10 + 4 unequal charges on the sphere S² with the logarithmic repulsion −ln r

14 classical particles lie on the unit sphere in ℝ³: 10 of kind A with charge q = 1 and 4 of kind B with charge q = 3. A pair at chord distance r has the energy qq′ times −ln r. Enclose the lowest total energy E₀.

Bounds are rounded outwards (lower ones down, upper ones up). Unless stated otherwise, gaps come from the printed bounds.

With t = x·y = 1 − r²/2, two unit charges have f(t) = −½ ln(2 − 2t). The zonal polynomials of S² are P₁ = t, P₂ = (3t² − 1)/2, P₃ = (5t³ − 3t)/2, P₄ = (35t⁴ − 30t² + 3)/8, … By the addition theorem, Σ_ij z_i z_j P_k(t_ij) ≥ 0 for any weights z.

First take z = q. Then any h = Σ c_k P_k ≤ f with c₁, c₂, … ≥ 0 gives E₀ ≥ [484c₀ − 46h(1)]/2, as Σq = 22 and Σq² = 46. That is the Delsarte–Yudin problem for M = 242/23 ≈ 10.522 equal particles. If their low multipoles vanished, a particle's partners would have Σ t^j = M⟨t^j⟩ − 1, with the uniform average ⟨t^j⟩, that is −1, 2.5072, −1, 1.1043, −1, … The best h of degree m touches f at the nodes t of their Gauss or Radau rule, with weights w, and proves 23 Σ w f. The table uses the unrounded t and w.
m | t (w) | f(t) | lower bound
1 | −0.105 (9.52) | −0.3965 | −86.9
2 | −1 (2.28), 0.177 (7.24) | −0.6931, −0.2493 | −77.88
3 | −0.658 (4.31), 0.351 (5.22) | −0.5994, −0.1302 | −74.97
4 | −1 (0.71), −0.517 (4.1), 0.387 (4.72) | −0.6931, −0.5551, −0.1022 | −74.64

A single h touches f at the same t for all pairs, whatever their charges. Instead give pairs of the kinds a and b their own h_ab = c_ab + Σ G_k[a, b] P_k ≤ f. If the matrices G_k are positive semidefinite, each multipole term T_k = ½ Σ_ij q_i q_j G_k[a_i, a_j] P_k(t_ij) is nonnegative, and E is a constant plus Σ_pairs qq′(f − h_ab) + Σ T_k. A certificate of degree 4, checked in interval arithmetic, is
h_AA = −0.23039 + 0.6612 P₁ + 0.2841 P₂ + 0.1337 P₃ + 0.048 P₄
h_AB = −0.24442 + 0.6108 P₁ + 0.22 P₂ + 0.0736 P₃ + 0.0147 P₄
h_BB = −0.26327 + 0.5643 P₁ + 0.1704 P₂ + 0.0406 P₃ + 0.0046 P₄
The G_k pass an exact positivity test, with determinants 3.9×10⁻⁵, 1.1×10⁻⁵, 1.1×10⁻⁵, 4.7×10⁻⁶. The constant is qq′c_ab for each pair, less ½q² Σ_k G_k[a, a] for each particle:
E₀ ≥ 45 × (−0.23039) + 120 × (−0.24442) + 54 × (−0.26327) − 5 × 1.127 − 18 × 0.7799 = −73.58773.

Semidefinite programs give the best certificates. The middle columns are the dual optimum's nearest shell with at least 0.05 partners, as t (partners), and are uncertified.
degree | A around A | A around B | B around B | lower bound | seconds
1 | 0.007 (9) | −0.098 (10) | −0.213 (3) | −86.6 | 0.06
2 | 0.337 (7.52) | 0.182 (6.9) | −0.0004 (2.67) | −77.43 | 0.09
4 | 0.655 (3.89) | 0.363 (5.08) | 0.083 (2.11) | −73.578 | 0.2
5 | 0.68 (3.27) | 0.396 (4.96) | 0.073 (2.01) | −73.368 | 0.2
6 | 0.69 (2.71) | 0.421 (5.13) | 0.109 (1.4) | −73.2423 | 0.2
10 | 0.689 (2.77) | 0.431 (4.78) | 0.131 (1.41) | −73.2118 | 0.5
18 | 0.69 (2.36) | 0.431 (5.5) | 0.13 (0.9) | −73.2108 | 1.0

The best of 800 numerical descents (point group C2) has its nearest pairs in these ranges (up to four in a row).
pairs | t (partners) | energy of all such pairs
A around A | 0.74 to 0.6 (2.6), 0.51 (0.4), 0.12 to 0.07 (0.8), −0.03 to −0.09 (1) | −11.8194
A around B | 0.49 to 0.42 (4), 0.36 (0.5), 0.02 (0.5), −0.09 (0.5) | −37.6648
B around B | 0.14 to 0.08 (1.5), −0.54 (1), −0.85 (0.5) | −23.6836
So −73.2108 ≤ E₀ ≤ −73.1678. Relative to the correlation energy (the 30.87 saved over random positions), the gap is 4.8% with a single h of degree 4, and with matrices 44% at degree 1, 14% at 2, 1.3% at 4, 0.65% at 5, 0.24% at 6, 0.14% at 10 and 0.14% at 18.

From unrounded values, the last gap comes from f − h on AB pairs (24%), f − h on AA pairs (22%), T₆ (13%), T₇ (10%) and other terms, each no larger (31% in all). In the degree-18 certificate, the top eigenvectors of G₁, G₂, …, times the charges, weight a B 2.71, 2.17, 1.41, 0.52, −0.42, −1.32 times as much as an A, against the charge ratio 3.